Choosing N-representability conditions beyond P, Q and G: the valence electrons of BN⁻ at 2.05 Å

BN⁻, with its nuclei 2.05 Å apart along z. We keep 9 electrons in 8 localized ROHF/cc-pVTZ orbitals of the doublet, and freeze the other 4. Filled in the mean field: 1 = s(B), 2 = s(N), 3 = πx(B–N), 4 = πy(B–N). Half filled: 5 = σ(B–N). Empty: 6 = πx*(B–N), 7 = πy*(B–N), 8 = σ*(B–N).

H = Σ h_pq E_pq + ½ Σ (pq|rs)(E_pq E_rs − δ_qr E_ps), where E_pq = a_p†a_q + b_p†b_q, and a and b annihilate up and down electrons. Our bounds are for this finite model, defined by these rounded integrals, with h_pq = h_qp, (pq|rs) = (qp|rs) = (rs|pq) and all others zero. Repulsion integrals under 15 were replaced by their mean field. All energies are in millihartree.
h11 = −2537, h22 = −4155, h33 = −3284, h44 = −3284, h55 = −3315, h66 = −2597, h77 = −2597, h88 = −2963, h12 = −72, h15 = −390, h18 = −96, h25 = −65, h28 = 345, h36 = 532, h47 = 532, h58 = 549
(11|11) = 458, (11|22) = 239, (11|33) = 256, (11|44) = 256, (11|55) = 304, (11|66) = 408, (11|77) = 408, (11|88) = 381, (22|22) = 652, (22|33) = 530, (22|44) = 530, (22|55) = 514, (22|66) = 330, (22|77) = 330, (22|88) = 450, (33|33) = 476, (33|44) = 435, (33|55) = 428, (33|66) = 331, (33|77) = 312, (33|88) = 396, (44|44) = 476, (44|55) = 428, (44|66) = 312, (44|77) = 331, (44|88) = 396, (55|55) = 472, (55|66) = 345, (55|77) = 345, (55|88) = 442, (66|66) = 423, (66|77) = 386, (66|88) = 397, (77|77) = 423, (77|88) = 397, (88|88) = 486
(15|15) = 46, (16|16) = 75, (17|17) = 75, (18|18) = 50, (23|23) = 97, (24|24) = 97, (25|25) = 101, (26|26) = 27, (27|27) = 27, (28|28) = 59, (34|34) = 20, (35|35) = 21, (36|36) = 94, (38|38) = 16, (45|45) = 21, (47|47) = 94, (48|48) = 16, (58|58) = 134, (67|67) = 19, (68|68) = 23, (78|78) = 23
(11|15) = −32, (11|25) = 50, (11|36) = 70, (11|47) = 70, (11|58) = 92, (22|15) = 79, (22|25) = −31, (22|28) = −74, (22|36) = −154, (22|47) = −154, (22|58) = −168, (33|15) = 57, (33|18) = 16, (33|28) = −54, (33|36) = −112, (33|47) = −97, (33|58) = −103, (44|15) = 57, (44|18) = 16, (44|28) = −54, (44|36) = −97, (44|47) = −112, (44|58) = −103, (55|15) = 56, (55|18) = 15, (55|28) = −33, (55|36) = −75, (55|47) = −75, (55|58) = −88, (66|18) = 24, (66|25) = 30, (66|36) = 28, (66|47) = 20, (66|58) = 36, (77|18) = 24, (77|25) = 30, (77|36) = 20, (77|47) = 28, (77|58) = 36, (88|12) = 15, (88|15) = 41, (88|18) = 32, (88|25) = 47, (88|28) = −46, (88|36) = −26, (88|47) = −26, (88|58) = −19
(12|25) = 19, (13|16) = 31, (14|17) = 31, (15|18) = 35, (15|36) = −29, (15|47) = −29, (15|58) = −35, (16|68) = 17, (17|78) = 17, (18|58) = 15, (23|26) = −49, (23|68) = 17, (24|27) = −49, (24|78) = 17, (25|28) = −48, (25|36) = 34, (25|47) = 34, (25|58) = 41, (28|36) = 29, (28|47) = 29, (28|58) = 38, (36|47) = 78, (36|58) = 92, (47|58) = 92

How cheaply can we bound the energy E of the lowest doublet to within 3? The variational 2-RDM (two-electron reduced density matrix) lower bound, or bootstrap, is a semidefinite program. Its unknowns are the one- and two-body moments (expectation values), and it minimizes ⟨H⟩ under conditions that the true state meets. The moments that it finds, the minimizer, need not be those of any state. They can be taken real, and averaged over spin rotations and the changes of orbitals' signs that leave H unchanged. For an open shell, averaging over rotations makes the program smaller but the bound weaker. We start with the sum rules ⟨N⟩ = 9, ⟨E_pq N⟩ = 9⟨E_pq⟩ and ⟨S²⟩ = ¾, and with ⟨O†O⟩ ≥ 0 for every O that removes two electrons (the P condition), adds two (Q) or moves one (G). At each step we try further conditions, going on to larger ones, up to a limit, if none gains much. We shortlist them by their results, and from that list keep the cheapest that meets the target, or else the cheapest that gains at least two thirds as much as the best.

For orbital 1, say, α1 = a1†a1, β1 = b1†b1, α1′ = 1 − α1, n1 = E11, m1 = 2 − n1, S1 is its spin, and z1, s1 and d1 project on zero, single and double occupation. A configuration lists the number of electrons in each orbital. The upper bound comes from a trial state, here an equal mixture of the two degenerate lowest doublet eigenvectors, at −16221.00. Its main configurations, with their weights rounded down, are 22212000 41.6%, 22122000 41.6%, 22111101 1.7%, 22111011 1.7%, 22012200 1.0%, 22102020 1.0%. Numbers are computed in floating point unless they are called proved. Proved bounds are rounded outwards. Unproved energies and gains can be off by 1 in their last digit, as we round them so that they add up. Working uses the printed numbers, an expectation value given without working uses the unrounded moments, and a 0 may be a small number rounded.

Step 1. P, Q and G give −16275.53, which leaves a gap of 54.53. We show a few of the moments, rounded, in units of 10⁻³. We mostly pick ones that differ a lot from the trial state's, or that a test below depends on.
moment | meaning | trial state | minimizer
d6 | πx*(B–N) doubly occupied | 27 | 80
m1 | holes in s(B) | 61 | 209
m5 | holes in σ(B–N) | 90 | 422
m2n8 | holes in s(N) times electrons in σ*(B–N) | 8 | 49
m5n8 | holes in σ(B–N) times electrons in σ*(B–N) | 120 | 187
S3·S6 | spin correlation of πx(B–N) and πx*(B–N) | −29 | −69
E63E74 | electrons from πx(B–N) to πx*(B–N) and from πy(B–N) to πy*(B–N) | −165 | −401
Against the trial state, the minimizer changes the terms of H that move no electrons by +101.3. Among the others, it saves most on moving two electrons from πx(B–N) and πy(B–N) to πx*(B–N) and πy*(B–N) (−36.8), then an electron from πx(B–N) to πx*(B–N) (−22.0), then an electron from πy(B–N) to πy*(B–N) (−22.0).

Erdahl's T1 condition is ⟨O†O + OO†⟩ ≥ 0 for any sum O of products of three annihilators. The three-body terms cancel. T2 is like T1, but for products of a creator followed by two annihilators. The negative eigenvalues of the whole T1 matrix, over spin orbitals, add up to −2470 in those units, with most weight on products of the orbitals 346 (6%), 347 (6%), 136 (5%) and 147 (5%). Those of T2 add up to −7544, led by 6†47 (4%), 7†36 (4%), 6†36 (3%) and 7†47 (3%).

To find the numbered tests, we scan thousands of simple inequalities at the minimizer, and pick a few that it breaks, favouring short ones with a large estimated gain.

(1) An odd number of electrons in s(N), σ(B–N) and σ*(B–N) leaves a net spin. With Y = m2 + m5 − n8 − 1 and T = S2 + S5 + S8, Y + 2Tz is odd, so its square is at least 1, and averaging over rotations gives 3Y² + 4T² ≥ 3.
⟨Y²⟩ = ⟨1 − m2 − m5 + 3 n8 + 2 z2 + 2 z5 + 2 d8 + 2 m2m5 − 2 m2n8 − 2 m5n8⟩ = 1000 − 32 − 422 + 3(122) + 2(14) + 2(42) + 2(45) + 2(10) − 2(49) − 2(187) = 662
⟨T²⟩ = ⟨¾ s2 + ¾ s5 + ¾ s8 + 2 S2·S5 + 2 S2·S8 + 2 S5·S8⟩ = ¾(5) + ¾(338) + ¾(31) + 2(−1) + 2(−2) + 2(−32) = 210.5
⟨3Y² + 4T² − 3⟩ = 3(662) + 4(210.5) − 3000 = −172, which is impossible. The trial state gives 75. Mixing in 172/247 ≈ 70% of the trial state would repair it, so alone it can close at most that much of the gap.

(2) W = S3·S6 − S6·S7 vanishes unless πx*(B–N) has an unpaired electron. If only orbital 3 has one too, W ≥ −¾, and if only 7 has, W ≥ −¼. If both have, W is 0 in the quartet and ±½√3 in the doublets. So, rounding down, W ≥ −⅞ s6.
⟨⅞ s6 + S3·S6 − S6·S7⟩ = ⅞(61) + (−69) − 28 ≈ −44, which is impossible. The trial state gives 24.4. So alone it can close at most 44/68.4 ≈ 64% of the gap.

T2′ extends T2 by letting each of its two squares add its own single annihilators, on any of the same orbitals, to O. Braces limit O to some orbitals. Three sets in braces give the orbitals for each of O's three factors. We can ask that a few orbitals have a positive reduced density matrix, with only the electron numbers and spins that the other orbitals can complete. Its higher moments are new unknowns, shared with any other condition on those orbitals.
A condition's cost is its number of Lagrange multipliers: one for an equation or inequality, and r(r + 1)/2 for each spin block with r rows, which makes 6304 for P, Q and G. Its least eigenvalue is that of its matrix at the current minimizer, in the moments' units, with a row for each distinct product of operators. Its gain is the rise in the bound when we add it and solve again. A density matrix has a row for each allowed state. Higher moments are chosen to make the least eigenvalue as large as possible, even where kept conditions share them.
To search for good orbitals for a type of condition, we estimate the gains of many choices, solve with up to three of the most promising, and list the best. Other candidates may just take the orbitals of a numbered test. In all we solve with 15 conditions, and list 10.
condition | cost | least eigenvalue | gain
(1) alone | 1 | – | 0.71
(2) alone | 1 | – | 0.85
(1) for every choice of orbitals | 56 | – | 2.63
density matrix of {3,6,7} | 105 | −3.4 | 2.22
T1 on {3,4,6,7} | 220 | −32 | 3.17
T2 on {6,7}†{6,7}{3,4,6} | 308 | −54 | 5.13
density matrices of all pairs | 420 | −6.4 | 1.81
T2′ on {1,4,7} | 606 | −42 | 2.41
T2′ on {4,6,7}†{3,4,6}{3,4,7} | 1446 | −66 | 6.46
T1 on {1,5}{6,7,8}{1,3,4,7,8} | 1456 | −47 | 10.82
We keep T1 on {1,5}{6,7,8}{1,3,4,7,8}, and the gap falls to 43.71.

Step 2.
moment | meaning | trial state | minimizer
d8 | σ*(B–N) doubly occupied | 21 | 39
m1 | holes in s(B) | 61 | 174
m5 | holes in σ(B–N) | 90 | 356
S5·S8 | spin correlation of σ(B–N) and σ*(B–N) | −40 | −42
E73E64 | electrons from πx(B–N) to πy*(B–N) and from πy(B–N) to πx*(B–N) | 84 | 245

The negative eigenvalues of T1 add up to −963, led by 138 (4%), 258 (4%), 356 (4%) and 457 (4%). Those of T2 add up to −3289, led by 6†47 (3%), 7†36 (3%), 8†58 (3%) and 8†38 (2%).

(3) The spin of σ(B–N) can couple to σ*(B–N) only while that holds one electron, and S5·S8 is −¾ in a singlet and ¼ in a triplet. So S5·S8 ≥ −¾ s8.
⟨¾ s8 + S5·S8⟩ = ¾(42) + (−42) = −10.5, which is impossible. The trial state gives 2.7. So alone it can close at most 10.5/13.2 ≈ 80% of the gap.

Doublet or quartet limits O to that spin.
We solve with 18 conditions, and list 11.
condition | cost | least eigenvalue | gain
(3) alone | 1 | – | 0.20
(3) for every choice of orbitals | 56 | – | 0.20
quartet T2 on {1,2,5,8} | 300 | −20 | 3.70
T2 on {1,8}†{4,7}{1,5,8} | 378 | −14 | 1.33
quartet T2 on {1,7,8}†{1,5,7,8}{4,5,7,8} | 465 | −18 | 2.17
T2′ on {1,5,8} | 606 | −16 | 1.38
T2′ on {1,8}†{1,5,8}{1,3,5,6,8} | 1549 | −16 | 1.60
density matrices of {1,2,5,8} and {1,5,7,8} | 1888 | −0.49 | 10.19
quartet T2 on {1,5,7,8}†{1,3,4,5}{3,4,5,6,7,8} | 2628 | −20 | 3.73
T1 on {1,2,3,5,6,8} | 2695 | −26 | 4.55
T2′ on {1,7,8}†{1,5,8}{4,5,7,8} | 2863 | −18 | 2.51
We keep the density matrices of {1,2,5,8} and {1,5,7,8}, and the gap falls to 33.52.

Step 3.
moment | meaning | trial state | minimizer
d7 | πy*(B–N) doubly occupied | 27 | 56
m5 | holes in σ(B–N) | 90 | 307
n6 | electrons in πx*(B–N) | 116 | 221
E71E14 | electrons from s(B) to πy*(B–N) and from πy(B–N) to s(B) | 6 | −39
E73E64 | electrons from πx(B–N) to πy*(B–N) and from πy(B–N) to πx*(B–N) | 84 | 262

The negative eigenvalues of T1 add up to −604, led by 346 (7%), 447 (6%), 336 (6%) and 356 (6%). Those of T2 add up to −2066, led by 7†36 (5%), 6†47 (5%), 7†47 (4%) and 6†36 (4%).

(4) This tests the amplitude for moving an electron from πy(B–N) to πy*(B–N) with the T2 operators u = b7†a4a7, v = b1†a1a4 and w = b1†a1a7, writing (u,v) for ⟨u†v + vu†⟩.
(u,u) = ⟨α4α7β7′ + α4′α7′β7⟩ = ⟨½ n7 − d7 + ⅔ S4·S7⟩ = ½(177) − 56 + ⅔(−47) ≈ 1.2
(v,v) = ⟨α1β1′α4 + α1′β1α4′⟩ = ⟨½ m1 − z1 + ⅔ S1·S4⟩ = ½(145) − 52 + ⅔(−18) = 8.5
(w,w) = ⟨α1β1′α7 + α1′β1α7′⟩ = ⟨½ m1 − z1 + ⅔ S1·S7⟩ = ½(145) − 52 + ⅔(2) ≈ 21.8
(u,v) = ⟨a1†b7†b1a7⟩ = ⟨−⅔ S1·S7⟩ = −⅔(2) ≈ −1.3
(u,w) = ⟨−a1†b7†b1a4⟩ = ⟨⅙ E74m1 − ⅓ E71E14⟩ = ⅙(17) − ⅓(−39) ≈ 15.8
(v,w) = ⟨−a7†a4α1′ + a7†a4β1′⟩ = ⟨⅙ E74m1 − ⅓ E71E14⟩ = ⅙(17) − ⅓(−39) ≈ 15.8
For O = 3u + 2v − 2w, (O,O) = 9(1.2) + 4(8.5) + 4(21.8) + 12(−1.3) − 12(15.8) − 8(15.8) ≈ −200, which is impossible. The trial state gives 113.

We solve with 17 conditions, and list 12.
condition | cost | least eigenvalue | gain
(4) for every choice of orbitals | 336 | – | 1.10
density matrices of all pairs | 420 | −1.8 | 0.07
T2 on {1,4,7} | 423 | −13 | 0.47
density matrix of {3,4,6,7} | 944 | −1.1 | 6.03
quartet T2 on {1,3,4,6,7} | 1275 | −27 | 3.08
T1 on {3,4,5,6,7,8} | 2695 | −35 | 2.85
T1 on {1,2,3,5,6,8} | 2695 | −18 | 1.58
T1 on {1,3,4}{3,4,6,7}{1,3,5,6,7,8} | 3487 | −34 | 4.40
T1 on {1,3,4,5,6,7,8} | 6958 | −36 | 6.17
quartet T2 on {1,3,4,6,7,8}†{1,4,5,6,7,8}{3,4,5,6,7,8} | 8001 | −27 | 4.82
all of T1 | 15792 | −36 | 7.66
T2 on {1,3,4,5,6,7,8}†{3,4,6,7}{1,3,4,6,7} | 16681 | −48 | 4.45
We keep the density matrix of {3,4,6,7}, and the gap falls to 27.49.

Step 4.
moment | meaning | trial state | minimizer
m3 | holes in πx(B–N) | 584 | 412
m5 | holes in σ(B–N) | 90 | 435
n6 | electrons in πx*(B–N) | 116 | 214
E63 | an electron from πx(B–N) to πx*(B–N) | 26 | 102
E74 | an electron from πy(B–N) to πy*(B–N) | 26 | 54
Against the trial state, the minimizer changes the terms of H that move no electrons by +74.4. Among the others, it saves most on moving an electron from πy(B–N) to πy*(B–N) (−19.5), then an electron from πx(B–N) to πx*(B–N) (−18.7), then two electrons from πx(B–N) and πy(B–N) to πx*(B–N) and πy*(B–N) (−18.5).

The negative eigenvalues of T1 add up to −353, led by 138 (8%), 156 (7%), 356 (7%) and 336 (6%). Those of T2 add up to −931, led by 1†13 (5%), 1†14 (5%), 1†16 (4%) and 1†18 (4%).

condition | cost | least eigenvalue | gain
T1 on {1,3,4,7}{1,5,6,7,8}{3,4,6,7,8} | 5348 | −16 | 2.65
all of T1 | 15792 | −19 | 4.21
quartet T2 | 25200 | −18 | 4.08
T2′ on {1,3,4,6,7,8} | 30201 | −21 | 2.31
We keep all of T1, and the gap falls to 23.28.

Step 5.
moment | meaning | trial state | minimizer
m1 | holes in s(B) | 61 | 143
m3 | holes in πx(B–N) | 584 | 445
m5 | holes in σ(B–N) | 90 | 381
E63 | an electron from πx(B–N) to πx*(B–N) | 26 | 77
E74 | an electron from πy(B–N) to πy*(B–N) | 26 | 65

The negative eigenvalues of T2 add up to −324, led by 1†13 (11%), 1†14 (9%), 1†16 (8%) and 1†17 (8%).

condition | cost | least eigenvalue | gain
quartet T2 on {1,3,6,7,8}†{1,3,4,5,6,7,8}{2,3,4,5,6,7,8} | 9870 | −11 | 0.92
T2′ on {1,2,5,6,8}†{1,3,6,8}{1,2,5,6,8} | 16513 | −11 | 0.79
quartet T2 | 25200 | −13 | 1.79
We keep quartet T2, and the gap falls to 21.49.

Step 6.
moment | meaning | trial state | minimizer
m1 | holes in s(B) | 61 | 129
m3 | holes in πx(B–N) | 584 | 462
m5 | holes in σ(B–N) | 90 | 355
E74 | an electron from πy(B–N) to πy*(B–N) | 26 | 59
E63E74 | electrons from πx(B–N) to πx*(B–N) and from πy(B–N) to πy*(B–N) | −165 | −290

The negative eigenvalues of T2 add up to −99, led by 1†16 (5%), 6†36 (4%), 2†24 (4%) and 1†18 (4%).

condition | cost | least eigenvalue | gain
T2 on {1,2,4,7,8}†{1,2,5,8}{1,2,4,7,8} | 14575 | −2.4 | 0.12
T2′ on {3,4,5,6,7,8} | 30201 | −4.5 | 2.05
T2′ on {1,3,6,7,8}†{1,2,3,4,5,6}{1,2,3,4,5,6,7,8} | 59266 | −21 | 4.90
We keep T2′ on {1,3,6,7,8}†{1,2,3,4,5,6}{1,2,3,4,5,6,7,8}, and the gap falls to 16.59.

In one more step we solve with 5 conditions, but the one that we would keep narrows the gap by only 2%. We stop without it.

These six additions cost 104546, and fall short of the target. Leaving out each addition in turn would lose 0.00, 1.44, 1.21, 0.99, 0.73 and 4.90. For comparison, P, Q and G would leave 31.88 with all of T1 at a cost of 15792, or 9.16 with all of T2′ at a cost of 164856.

For the member of the multiplet with Sz = S, which S₊ annihilates, instead of the average over rotations, P, Q and G alone would cost 18200 and leave an energy gap of 39.33.

For the conditions that we kept, the Lagrange multipliers write H as a constant plus terms with nonnegative expectation values (a sum-of-squares certificate, too long to print). Rounding them and the trial state, checking in exact arithmetic and rounding the result outwards proves −16237.60 ≤ E ≤ −16220.99.
Evaluating the certificate in the trial state shows where the remaining gap is, rounded so as to add up: 0.22 in P, 1.60 in Q, 5.54 in G, 0.77 in the density matrices of {1,2,5,8} and {1,5,7,8}, 1.50 in the density matrix of {3,4,6,7}, 1.96 in all of T1, 0.89 in quartet T2 and 4.11 in T2′ on {1,3,6,7,8}†{1,2,3,4,5,6}{1,2,3,4,5,6,7,8}. The other condition has under 0.01.